The best order of 5 unequal line charges in a linear harmonic trap

5 classical particles move on the x axis: 3 of kind A (charge q = 1, trap energy 1.5x²), 1 of kind B (charge q = 2, trap energy 0.5x²) and 1 of kind C (charge q = 4, trap energy 0.5x²). A pair at distance r adds −qq′ ln r. Find the order in the ground state, and enclose its energy E₀.

Bounds, including the cost of other orders, are rounded outwards (lower ones down, upper ones up), and the closest rival's energy down and its slack up. Percentages come from the printed bounds.

Clusters first. Write each trap energy as kx²/2. The k total 11, so Lagrange's identity bounds the trap energy below by Σ_pairs kk′r²/22, and each pair can be minimized alone.
pair | number | energy | best r | minimum
AA | 3 | (9/22)r² − ln r | 1.106 | 0.3997
AB | 3 | (3/22)r² − 2 ln r | 2.708 | −0.9924
AC | 3 | (3/22)r² − 4 ln r | 3.83 | −3.3712
BC | 1 | (1/22)r² − 8 ln r | 9.381 | −13.9093
So E₀ ≥ −25.81. The sum of a triple's three such pair energies has the minimum (certified as below) AAA 1.546 (×1), AAB −1.441 (×3), AAC −6.199 (×3), BAC −17.826 (×3). Each pair lies in 3 triples, and dividing the total by 3 gives E₀ ≥ −24.96. The 5 clusters of 4, divided by 3, give −24.56.

In a fixed order each pair energy is convex in x′ − x, so it lies above its tangent at trial positions, a constant force qq′/r. The particles then decouple. With G the net force on one from the others, minimizing kx²/2 − Gx gives E ≥ E_trial − Σ (kx − G)²/(2k) for that whole order. Take BAAAC at −3.1, −0.8, −0.1, 0.6, 4.1. For each later particle, a row gives the distance, the pair energy and the force on that particle.
B₁ | 2.3, −1.666, 0.87 | 3, −2.197, 0.667 | 3.7, −2.617, 0.541 | 7.2, −15.793, 1.111
A₂ | 0.7, 0.357, 1.429 | 1.4, −0.336, 0.714 | 4.9, −6.357, 0.816
A₃ | 0.7, 0.357, 1.429 | 4.2, −5.74, 0.952
A₄ | 3.5, −5.011, 1.143
particle | G | kx | slack
B₁ | −3.189 | −3.1 | 0.0040
A₂ | −2.089 | −2.4 | 0.016
A₃ | −0.285 | −0.3 | 3.8×10⁻⁵
A₄ | 1.541 | 1.8 | 0.011
C₅ | 4.022 | 4.1 | 0.0030
The rows' pair energies sum to −22.273 − 6.336 − 5.383 − 5.011, and the trap adds 14.725. The minimum for BAAAC is therefore in [−24.313, −24.278].

trial for BAAAC | lower | upper | gap/(Σ_pairs qq′)
equal spacing 1.8 from −3.5, matched to the equilibrium | −30 | −16 | 48%
equilibrium rounded to 0.1 | −24.313 | −24.278 | 0.12%
equilibrium rounded to 0.01 | −24.29482 | −24.29471 | 0.00038%
equilibrium rounded to 0.001 | −24.2947599 | −24.2947579 | 6.9×10⁻⁶%
Here Σ_pairs qq′ = 29. Measured from the final upper bound, the cluster bounds leave 5.2%, 2.3% and 0.91%.

The closest rival, ABAAC, taken at −1.7, −1.1, 0, 0.7, 4.2, has the unbalanced forces 0.084, −0.005, 0.025, −0.287, 0.083, so it can't go below its energy less its slack, −18.092 − 0.019 = −18.111. Certifying all 10 orders (up to reflection) at their equilibria, in interval arithmetic, took under 0.01 s.
rank | order | spacings | E, at least
1 | BAAAC | 2.39, 0.66, 0.66, 3.49 | −24.2947588
2 | ABAAC | 0.59, 1.09, 0.66, 3.58 | −18.11
3 | AAABC | 0.64, 0.61, 1.22, 3.43 | −18.00
4 | AABAC | 0.61, 0.75, 0.84, 3.59 | −16.61
5 | AAACB | 0.64, 0.62, 1.89, 2.53 | −12.74
6 | ACAAB | 0.81, 1.52, 0.66, 2.52 | −10.94
7 | AACAB | 0.61, 1.10, 1.09, 2.55 | −8.37
8 | ABACA | 0.53, 1.18, 1.60, 0.77 | −3.68
9 | AABCA | 0.58, 0.67, 1.91, 0.73 | −1.37
10 | AACBA | 0.59, 1.03, 1.75, 0.48 | −0.24
The first equilibrium's energy is at most −24.2947587. So −24.2947588 ≤ E₀ ≤ −24.2947587, and the ground state is BAAAC. Any inequivalent order costs at least 6.1 more, about 21% of Σ_pairs qq′.